An interlayer exciton above a metal gate

The carriers' planes are d = 1 apart, and the nearer is 15 from the gate, so v = 1/√(r² + 1) − 1/√(r² + 961). In excitonic units the relative motion in the continuum plane has H = −½∇² + V, with V = −v. Enclose E, the lowest level with angular momentum m = 0.

Bounds are rounded outwards (lower ones down, upper ones up), and coefficients so as to raise the parabola. Gaps and percentages come from the printed numbers.

Near 0, v ≈ 30/31, and far out v ≈ 480/r³. Since V ≥ −1/r, the Coulomb level with no nodes, n = 1/2, gives E ≥ −1²/(2·0.5²) = −2. V is concave in r², so it lies below the parabola −0.688 + 0.07443r² that touches at r = 1.6. Its frequency is ω = √0.14886, so E ≤ −0.688 + ω ≤ −0.302.

The positive function ψ = (r + 0.93)^(0.8649) exp(−0.93r) has
  Hψ/ψ = V − 0.43245 + 1.269357/(r + 0.93) + 0.058423995/(r + 0.93)².
Interval arithmetic shows that this exceeds −0.436 everywhere, so by Barta's theorem E does too.
Some values, each from the unrounded v:
r | r·v | V | parabola | Hψ/ψ
0.05 | 0.0483 | −0.966 | −0.688 | −0.0428
0.2 | 0.190 | −0.948 | −0.685 | −0.212
0.4 | 0.358 | −0.896 | −0.676 | −0.341
0.8 | 0.599 | −0.749 | −0.640 | −0.428
1 | 0.675 | −0.675 | −0.614 | −0.434
2 | 0.830 | −0.415 | −0.390 | −0.407
4 | 0.842 | −0.211 | 0.503 | −0.383
8 | 0.742 | −0.0928 | 4.08 | −0.382

Temple's E ≥ ⟨H⟩ − variance/(ρ − ⟨H⟩) needs a floor ρ under all but one level of m = 0. Counting nodes in a staircase below V gives ρ = −0.092. The trial φ = (1 + 0.91r)exp(−0.91r) has Hφ = (0.8281 − 0.3767855r)exp(−0.91r) + Vφ, so ⟨H⟩ ≈ 0.13802 − 0.53845 = −0.40043, the first term being kinetic, with variance 0.00117. Subtracting 0.00117/0.308 gives E ≥ −0.4043.

Lehmann's and Ritz's bounds from (1 + αr)exp(−αr), with a geometric sequence of α chosen afresh in each row. The moments (uncertified) are Ritz's, and the variance is that of the mixture with the highest Temple bound. Gaps are relative to the binding at the best upper bound.
functions | first α | ratio | ⟨r⟩ | ⟨v⟩ | variance | lower | upper | gap/binding | seconds, given the α
1 | 0.91 | – | 1.71 | 0.538 | 0.0012 | −0.4043 | −0.4004 | 0.0097 | 0.02
2 | 1 | 2 | 1.60 | 0.556 | 6.5e-5 | −0.40180 | −0.40160 | 5.0e-4 | 0.02
3 | 1 | 1.5 | 1.60 | 0.557 | 1.1e-5 | −0.401639 | −0.401616 | 5.7e-5 | 0.02
5 | 1 | 1.3 | 1.60 | 0.556 | 7.3e-7 | −0.4016297 | −0.4016273 | 6.0e-6 | 0.03
8 | 1 | 1.2 | 1.60 | 0.556 | 2.4e-8 | −0.401627610 | −0.401627596 | 3.5e-8 | 0.04

So −0.401627610 ≤ E ≤ −0.401627596. Half of the variance comes from r < 0.86 with one function, and from r < 6.0 with 8. Relative to the binding energy, the earlier lower bounds fall short of the best upper one by 398% (Coulomb) and 8.6% (Barta).

Varying d:
d | parabola | lower | upper
0.35 | −0.419 | −0.75576 | −0.75575
0.7 | −0.35 | −0.50850 | −0.50849
1 | −0.302 | −0.40163 | −0.40162
1.4 | −0.2533 | −0.31515 | −0.31514
2.8 | −0.1582 | −0.17964 | −0.17963